Bazley against Temple for (μ⁻, μ⁻, ¹²C)

With rounded mass ratios and Coulomb forces alone, (μ⁻, μ⁻, ¹²C) has masses 1, 1 and 106 and charges −1, −1 and 6. In the 3D continuum (ħ = 1),
H = p₁²/2 + p₂²/2 + p₃²/212 + 1/r₁₂ − 6/r₁₃ − 6/r₂₃.
E is the bottom of the spectrum at zero total momentum, with no exchange symmetry imposed.

Final and intermediate bounds are rounded outwards (lower ones down, upper ones up). Gaps come from the printed bounds.

1. Bazley's projection. Dropping p₃²/212 leaves the masses 1 and 1 around a fixed centre. Without 1/r₁₂ the ground state is exp(−6r₁₃ − 6r₂₃), at −18 − 18 = −36, and the next level is 27/2 higher. That alone gives E ≥ −36. The bare ground state has ⟨r₁₂⟩ = 35/(16·6) = 35/96, so by Cauchy–Schwarz 1/r₁₂ is at least 1/(35/96) times its projector. That lifts this one state and leaves the next level where it is.
E ≥ −36 + min(1/(35/96), 27/2) = −1164/35 ≥ −33.258. It also shows that H's second level is at least −22.5.

2. Unscreened exponents. For ψ = exp(−5.94r₁₃ − 5.94r₂₃),
Hψ/ψ = −9438363/265000 − 21/(5300r₁₃) − 21/(5300r₂₃) + 1/r₁₂ − (88209/265000)·cos θ, with θ the angle at 3.
1/r₁₃ has mean and standard deviation 5.94, and 1/r₂₃ has 5.94; cos θ has mean 0 and variance 1/3. These are independent.
⟨1/r₁₂⟩ = 5·5.94/8 = 3.7125
⟨1/r₁₂²⟩ = 2·5.94²/3 = 23.5224, so Var(1/r₁₂) ≈ 9.7397
⟨1/(r₁₂r₁₃)⟩ = ⟨1/(r₁₂r₂₃)⟩ = 3·5.94²/4 = 26.4627, so each covariance is about 4.4105
⟨cos θ/r₁₂⟩ = 5.94/8 = 0.7425
H's mean is −9438363/265000 − (21/5300)·5.94 − (21/5300)·5.94 + 3.7125, between −31.952 and −31.951, so E ≤ −31.951. Its variance, about ((21/5300)·5.94)² + ((21/5300)·5.94)² + (88209/265000)²/3 + 9.7397 − (21/2650)·4.4105 − (21/2650)·4.4105 − (88209/132500)·0.7425, is at most 9.214.
Temple's inequality, mean − variance/(second level − mean), gives E ≥ −31.952 − 9.214/(31.951 − 22.5) ≥ −32.927.

3. Screened exponents. For ψ = exp(−5.6r₁₃ − 5.6r₂₃),
Hψ/ψ = −41944/1325 − 92/(265r₁₃) − 92/(265r₂₃) + 1/r₁₂ − (392/1325)·cos θ.
1/r₁₃ has mean and standard deviation 5.6, and 1/r₂₃ has 5.6.
⟨1/r₁₂⟩ = 5·5.6/8 = 3.5
⟨1/r₁₂²⟩ = 2·5.6²/3 ≈ 20.9067, so Var(1/r₁₂) ≈ 8.6567
⟨1/(r₁₂r₁₃)⟩ = ⟨1/(r₁₂r₂₃)⟩ = 3·5.6²/4 = 23.52, so each covariance is about 3.92
⟨cos θ/r₁₂⟩ = 5.6/8 = 0.7
H's mean is −41944/1325 − (92/265)·5.6 − (92/265)·5.6 + 3.5, between −32.045 and −32.044, so E ≤ −32.044. Its variance, about ((92/265)·5.6)² + ((92/265)·5.6)² + (392/1325)²/3 + 8.6567 − (184/265)·3.92 − (184/265)·3.92 − (784/1325)·0.7, is at most 10.39.
Temple's inequality gives E ≥ −32.045 − 10.39/(32.044 − 22.5) ≥ −33.134.

4. Retuned exponents, aimed at Temple's bound. For ψ = exp(−5.8r₁₃ − 5.8r₂₃),
Hψ/ψ = −89987/2650 − 77/(530r₁₃) − 77/(530r₂₃) + 1/r₁₂ − (841/2650)·cos θ.
1/r₁₃ has mean and standard deviation 5.8, and 1/r₂₃ has 5.8.
⟨1/r₁₂⟩ = 5·5.8/8 = 3.625
⟨1/r₁₂²⟩ = 2·5.8²/3 ≈ 22.42667, so Var(1/r₁₂) ≈ 9.2860
⟨1/(r₁₂r₁₃)⟩ = ⟨1/(r₁₂r₂₃)⟩ = 3·5.8²/4 = 25.23, so each covariance is about 4.205
⟨cos θ/r₁₂⟩ = 5.8/8 = 0.725
H's mean is −89987/2650 − (77/530)·5.8 − (77/530)·5.8 + 3.625, between −32.018 and −32.017, so E ≤ −32.017. Its variance, about ((77/530)·5.8)² + ((77/530)·5.8)² + (841/2650)²/3 + 9.2860 − (77/265)·4.205 − (77/265)·4.205 − (841/1325)·0.725, is at most 7.836.
Temple's inequality gives E ≥ −32.018 − 7.836/(32.017 − 22.5) ≥ −32.842.

Result: −32.842 ≤ E ≤ −32.044. Relative to the trial state's total binding, 32.044, the gaps are 12.3% (no repulsion), 3.8% (Bazley), 2.8% (Temple, unscreened exponents), 3.4% (Temple, screened exponents) and 2.5% (Temple, retuned exponents). A large basis gives −32.098 (uncertified), 0.744 above the lower bound and 0.054 below the upper. By Eckart's inequality, the ground state's weight in exp(−5.6r₁₃ − 5.6r₂₃) is at least (32.044 − 22.5)/(32.842 − 22.5) ≥ 0.922.

Second case. With rounded mass ratios and Coulomb forces alone, (π⁻, π⁻, ¹²C) has masses 1, 1 and 80 and charges −1, −1 and 6. In the 3D continuum (ħ = 1),
H = p₁²/2 + p₂²/2 + p₃²/160 + 1/r₁₂ − 6/r₁₃ − 6/r₂₃.

1. Bazley's projection. Dropping p₃²/160 leaves the masses 1 and 1 around a fixed centre. Without 1/r₁₂ the ground state is exp(−6r₁₃ − 6r₂₃), at −18 − 18 = −36, and the next level is 27/2 higher. That alone gives E ≥ −36. The bare ground state has ⟨r₁₂⟩ = 35/(16·6) = 35/96, so by Cauchy–Schwarz 1/r₁₂ is at least 1/(35/96) times its projector.
E ≥ −36 + min(1/(35/96), 27/2) = −1164/35 ≥ −33.258. It also shows that H's second level is at least −22.5.

2. Unscreened exponents. For ψ = exp(−5.93r₁₃ − 5.93r₂₃),
Hψ/ψ = −35.60446125 + 0.004125/r₁₃ + 0.004125/r₂₃ + 1/r₁₂ − 0.43956125·cos θ, with θ the angle at 3.
1/r₁₃ has mean and standard deviation 5.93, and 1/r₂₃ has 5.93; cos θ has mean 0 and variance 1/3. These are independent.
⟨1/r₁₂⟩ = 5·5.93/8 = 3.70625
⟨1/r₁₂²⟩ = 2·5.93²/3 ≈ 23.4433, so Var(1/r₁₂) ≈ 9.7070
⟨1/(r₁₂r₁₃)⟩ = ⟨1/(r₁₂r₂₃)⟩ = 3·5.93²/4 ≈ 26.3737, so each covariance is about 4.3956
⟨cos θ/r₁₂⟩ = 5.93/8 = 0.74125
H's mean is −35.60446125 + 0.004125·5.93 + 0.004125·5.93 + 3.70625, between −31.850 and −31.849, so E ≤ −31.849. Its variance, about (0.004125·5.93)² + (0.004125·5.93)² + 0.43956125²/3 + 9.7070 + 0.00825·4.3956 + 0.00825·4.3956 − 0.8791225·0.74125, is at most 9.194.
Temple's inequality, mean − variance/(second level − mean), gives E ≥ −31.850 − 9.194/(31.849 − 22.5) ≥ −32.834.

3. Screened exponents. For ψ = exp(−5.6r₁₃ − 5.6r₂₃),
Hψ/ψ = −31.752 − 0.33/r₁₃ − 0.33/r₂₃ + 1/r₁₂ − 0.392·cos θ.
1/r₁₃ has mean and standard deviation 5.6, and 1/r₂₃ has 5.6.
⟨1/r₁₂⟩ = 5·5.6/8 = 3.5
⟨1/r₁₂²⟩ = 2·5.6²/3 ≈ 20.9067, so Var(1/r₁₂) ≈ 8.6567
⟨1/(r₁₂r₁₃)⟩ = ⟨1/(r₁₂r₂₃)⟩ = 3·5.6²/4 = 23.52, so each covariance is about 3.92
⟨cos θ/r₁₂⟩ = 5.6/8 = 0.7
H's mean is −31.752 − 0.33·5.6 − 0.33·5.6 + 3.5, or −31.948, so E ≤ −31.948. Its variance, about (0.33·5.6)² + (0.33·5.6)² + 0.392²/3 + 8.6567 − 0.66·3.92 − 0.66·3.92 − 0.784·0.7, is at most 9.815.
Temple's inequality gives E ≥ −31.948 − 9.815/(31.948 − 22.5) ≥ −32.987.

4. Retuned exponents, aimed at Temple's bound. For ψ = exp(−5.8r₁₃ − 5.8r₂₃),
Hψ/ψ = −34.0605 − 0.1275/r₁₃ − 0.1275/r₂₃ + 1/r₁₂ − 0.4205·cos θ.
1/r₁₃ has mean and standard deviation 5.8, and 1/r₂₃ has 5.8.
⟨1/r₁₂⟩ = 5·5.8/8 = 3.625
⟨1/r₁₂²⟩ = 2·5.8²/3 ≈ 22.42667, so Var(1/r₁₂) ≈ 9.2860
⟨1/(r₁₂r₁₃)⟩ = ⟨1/(r₁₂r₂₃)⟩ = 3·5.8²/4 = 25.23, so each covariance is about 4.205
⟨cos θ/r₁₂⟩ = 5.8/8 = 0.725
H's mean is −34.0605 − 0.1275·5.8 − 0.1275·5.8 + 3.625, between −31.915 and −31.914, so E ≤ −31.914. Its variance, about (0.1275·5.8)² + (0.1275·5.8)² + 0.4205²/3 + 9.2860 − 0.255·4.205 − 0.255·4.205 − 0.841·0.725, is at most 7.685.
Temple's inequality gives E ≥ −31.915 − 7.685/(31.914 − 22.5) ≥ −32.732.

Result: −32.732 ≤ E ≤ −31.948. Relative to the trial state's total binding, 31.948, the gaps are 12.7% (no repulsion), 4.1% (Bazley), 2.8% (Temple, unscreened exponents), 3.3% (Temple, screened exponents) and 2.5% (Temple, retuned exponents). A large basis gives −31.999 (uncertified). By Eckart's inequality, the ground state's weight in exp(−5.6r₁₃ − 5.6r₂₃) is at least (31.948 − 22.5)/(32.732 − 22.5) ≥ 0.923.